Ising triangular tube, with J₁, J₂, J₃, J₄ and h

Each cell of an infinite triangular tube has spins a, b and c, each ±1. A prime marks a spin of the previous cell. The energy is the sum over cells of w = J₁(ab + bc + ac) + J₂(aa′ + bb′ + cc′) + J₃(ba′ + cb′ + ac′) + J₄(aba′b′ + bcb′c′ + aca′c′) − h(a + b + c). Bound the least energy per cell, E₀, over all sequences, for (J₁, J₂, J₃, J₄, h) = (3, 3, −1, −2, 5), (−1, 2, −2, 1, 3) and (−1, 1, 5, 3, 8).

A sequence is a walk v → v′ on 8 states, the last cell, and w(x) is the cost of appending x. For any function u, u(v′) − u(v) telescopes, so E₀ ≥ min [w + u(v′) − u(v)] over all steps. Any cycle's mean cost is an upper bound, and the best u reaches the minimum mean cycle.

For (3, 3, −1, −2, 5), no step is cheaper than appending −++ to +−−, so E₀ ≥ −3 − 9 − 1 − 6 − 5 = −24. Let fₖ(v) = min [w + fₖ₋₁(v′)], with f₀ = 0, be the least cost of k steps from v.

v | w(+++) | w(++−) | w(+−+) | w(+−−) | w(−++) | w(−+−) | w(−−+) | w(−−−) | f₁ | f₂ | f₃ | f₄
+++ | −6 | −4 | −4 | 2 | −4 | 2 | 2 | 12 | −6 | −22 | −42 | −60
++− | −2 | −4 | −8 | 10 | −12 | 6 | −14 | 24 | −14 | −38 | −52 | −76
+−+ | −2 | −12 | −4 | 6 | −8 | −14 | 10 | 24 | −14 | −38 | −52 | −76
+−− | −6 | −4 | 0 | 6 | −24 | −2 | 2 | 28 | −24 | −38 | −62 | −76
−++ | −2 | −8 | −12 | −14 | −4 | 10 | 6 | 24 | −14 | −38 | −52 | −76
−+− | −6 | 0 | −24 | 2 | −4 | 6 | −2 | 28 | −24 | −38 | −62 | −76
−−+ | −6 | −24 | −4 | −2 | 0 | 2 | 6 | 28 | −24 | −38 | −62 | −76
−−− | −18 | −8 | −8 | 6 | −8 | 6 | 6 | 24 | −18 | −24 | −46 | −60

Cutting the walk into free pieces of k steps gives E₀ ≥ min fₖ/k = −24, −19, −62/3, −19. Karp's algorithm finds the cycle (++− −−+), which gives E₀ ≤ −19, leaving gaps of 12%, 0, 3.9%, 0. Gaps are relative to the full range of the energy per cell, from the minimum to the maximum mean cycle, 43. Take u = min [fₖ + 19k] over k = 0 to 4. Then no excess Δ = w + u(v′) − u(v) + 19 is negative:

v | u | Δ(+++) | Δ(++−) | Δ(+−+) | Δ(+−−) | Δ(−++) | Δ(−+−) | Δ(−−+) | Δ(−−−)
+++ | 0 | 13 | 15 | 15 | 16 | 15 | 16 | 16 | 31
++− | 0 | 17 | 15 | 11 | 24 | 7 | 20 | 0 | 43
+−+ | 0 | 17 | 7 | 15 | 20 | 11 | 0 | 24 | 43
+−− | −5 | 18 | 20 | 24 | 25 | 0 | 17 | 21 | 52
−++ | 0 | 17 | 11 | 7 | 0 | 15 | 24 | 20 | 43
−+− | −5 | 18 | 24 | 0 | 21 | 20 | 25 | 17 | 52
−−+ | −5 | 18 | 0 | 20 | 17 | 24 | 21 | 25 | 52
−−− | 0 | 1 | 11 | 11 | 20 | 11 | 20 | 20 | 43

Δ vanishes along −−+ → ++− → −−+, which repeats (++− −−+), so E₀ = J₃ + 3J₄ − J₁ − 3J₂ = −19. The only other such cycles, (+−+ −+−) and (+−− −++), share no state with it or each other, so there is no residual entropy. Now vary J₃ alone. As E₀ is concave, certificates at the crossings and limits (not shown) prove the whole table.

a ground state | E₀ | range
(++− −++ +−+) | 3J₃ − 9 | J₃ ≤ −9/2
(++− −−+) | J₃ − 18 | −9/2 ≤ J₃ ≤ 3
(+++ −−−) | −6 − 3J₃ | J₃ ≥ 3

For (−1, 2, −2, 1, 3), no step is cheaper than appending +++ to ++−, so E₀ ≥ −3 + 2 − 2 − 1 − 9 = −13.

v | w(+++) | w(++−) | w(+−+) | w(+−−) | w(−++) | w(−+−) | w(−−+) | w(−−−) | f₁ | f₂ | f₃ | f₄
+++ | −9 | −3 | −3 | 3 | −3 | 3 | 3 | 9 | −9 | −18 | −27 | −38
++− | −13 | 9 | −3 | 11 | −11 | 3 | −1 | 5 | −13 | −24 | −35 | −46
+−+ | −13 | −11 | 9 | 3 | −3 | −1 | 11 | 5 | −13 | −24 | −35 | −46
+−− | −13 | −3 | 5 | 15 | −7 | −5 | 3 | 5 | −13 | −22 | −31 | −42
−++ | −13 | −3 | −11 | −1 | 9 | 11 | 3 | 5 | −13 | −24 | −35 | −46
−+− | −13 | 5 | −7 | 3 | −3 | 15 | −5 | 5 | −13 | −22 | −31 | −42
−−+ | −13 | −7 | −3 | −5 | 5 | 3 | 15 | 5 | −13 | −22 | −31 | −42
−−− | −9 | −3 | −3 | 3 | −3 | 3 | 3 | 9 | −9 | −18 | −27 | −38

So E₀ ≥ min fₖ/k = −13, −12, −35/3, −23/2. Karp's algorithm finds the cycle (++− −++ +−+), which gives E₀ ≤ −11, leaving gaps of 7.7%, 3.8%, 2.6%, 1.9%. Gaps are relative to the full range, 26. Take u = min [fₖ + 11k] over k = 0 to 4. Then no excess Δ = w + u(v′) − u(v) + 11 is negative:

v | u | Δ(+++) | Δ(++−) | Δ(+−+) | Δ(+−−) | Δ(−++) | Δ(−+−) | Δ(−−+) | Δ(−−−)
+++ | 0 | 2 | 6 | 6 | 12 | 6 | 12 | 12 | 20
++− | −2 | 0 | 20 | 8 | 22 | 0 | 14 | 10 | 18
+−+ | −2 | 0 | 0 | 20 | 14 | 8 | 10 | 22 | 18
+−− | −2 | 0 | 8 | 16 | 26 | 4 | 6 | 14 | 18
−++ | −2 | 0 | 8 | 0 | 10 | 20 | 22 | 14 | 18
−+− | −2 | 0 | 16 | 4 | 14 | 8 | 26 | 6 | 18
−−+ | −2 | 0 | 4 | 8 | 6 | 16 | 14 | 26 | 18
−−− | 0 | 2 | 6 | 6 | 12 | 6 | 12 | 12 | 20

Δ vanishes along +−+ → ++− → −++ → +−+, which repeats (++− −++ +−+), so E₀ = 3J₃ − J₁ − J₂ − J₄ − h = −11. No other cycle ties. A cheapest fault, …(++− −++ +−+) +++ +−+ (++− −++ +−+)…, pays 6 on +++ → +−+. Now vary J₂ alone.

a ground state | E₀ | range
(+++) | 3J₂ − 15 | J₂ ≤ 3/2
(++− −++ +−+) | −9 − J₂ | 3/2 ≤ J₂ ≤ 11/2
(++− −−+) | 2 − 3J₂ | J₂ ≥ 11/2

For (−1, 1, 5, 3, 8), no step is cheaper than appending +++ to +−−, so E₀ ≥ −3 − 1 − 5 − 3 − 24 = −36.

v | w(+++) | w(++−) | w(+−+) | w(+−−) | w(−++) | w(−+−) | w(−−+) | w(−−−) | f₁ | f₂ | f₃ | f₄
+++ | 0 | −4 | −4 | 0 | −4 | 0 | 0 | 12 | −4 | −36 | −48 | −72
++− | −24 | 0 | −16 | −8 | 4 | 12 | 20 | 12 | −24 | −44 | −60 | −80
+−+ | −24 | 4 | 0 | 12 | −16 | 20 | −8 | 12 | −24 | −44 | −60 | −80
+−− | −36 | −4 | −24 | 16 | 4 | 20 | 0 | 24 | −36 | −48 | −72 | −84
−++ | −24 | −16 | 4 | 20 | 0 | −8 | 12 | 12 | −24 | −44 | −60 | −80
−+− | −36 | −24 | 4 | 0 | −4 | 16 | 20 | 24 | −36 | −48 | −72 | −84
−−+ | −36 | 4 | −4 | 20 | −24 | 0 | 16 | 24 | −36 | −48 | −72 | −84
−−− | −36 | −16 | −16 | 12 | −16 | 12 | 12 | 48 | −36 | −40 | −72 | −84

So E₀ ≥ min fₖ/k = −36, −24, −24, −21. Karp's algorithm finds the cycle (+++ +−−), which gives E₀ ≤ −18, leaving gaps of 27%, 9.1%, 9.1%, 4.5%. Gaps are relative to the full range, 66. Take u = min [fₖ + 18k] over k = 0 to 4. Then no excess Δ = w + u(v′) − u(v) + 18 is negative:

v | u | Δ(+++) | Δ(++−) | Δ(+−+) | Δ(+−−) | Δ(−++) | Δ(−+−) | Δ(−−+) | Δ(−−−)
+++ | 0 | 18 | 6 | 6 | 0 | 6 | 0 | 0 | 12
++− | −8 | 2 | 18 | 2 | 0 | 22 | 20 | 28 | 20
+−+ | −8 | 2 | 22 | 18 | 20 | 2 | 28 | 0 | 20
+−− | −18 | 0 | 24 | 4 | 34 | 32 | 38 | 18 | 42
−++ | −8 | 2 | 2 | 22 | 28 | 18 | 0 | 20 | 20
−+− | −18 | 0 | 4 | 32 | 18 | 24 | 34 | 38 | 42
−−+ | −18 | 0 | 32 | 24 | 38 | 4 | 18 | 34 | 42
−−− | −18 | 0 | 12 | 12 | 30 | 12 | 30 | 30 | 66

Δ vanishes along +−− → +++ → +−−, which repeats (+++ +−−), so E₀ = J₁ − J₂ − J₃ − J₄ − h = −18. Other cycles, such as (+++ −+−) and (+++ −−+), have no excess either. In all, 6 steps on 4 states lie on such cycles. The largest eigenvalue of their adjacency matrix is the root 1.7321 of x² − 3, whose logarithm, 0.549, is the residual entropy per cell. Now vary J₃ alone.

a ground state | E₀ | range
(+++) | 3J₃ − 15 | J₃ ≤ −2
(+++ ++−) | J₃ − 19 | −2 ≤ J₃ ≤ 3
(+++ +−−) | −13 − J₃ | 3 ≤ J₃ ≤ 6
(++− +−− +−+ −−+ −++ −+−) | −1 − 3J₃ | J₃ ≥ 6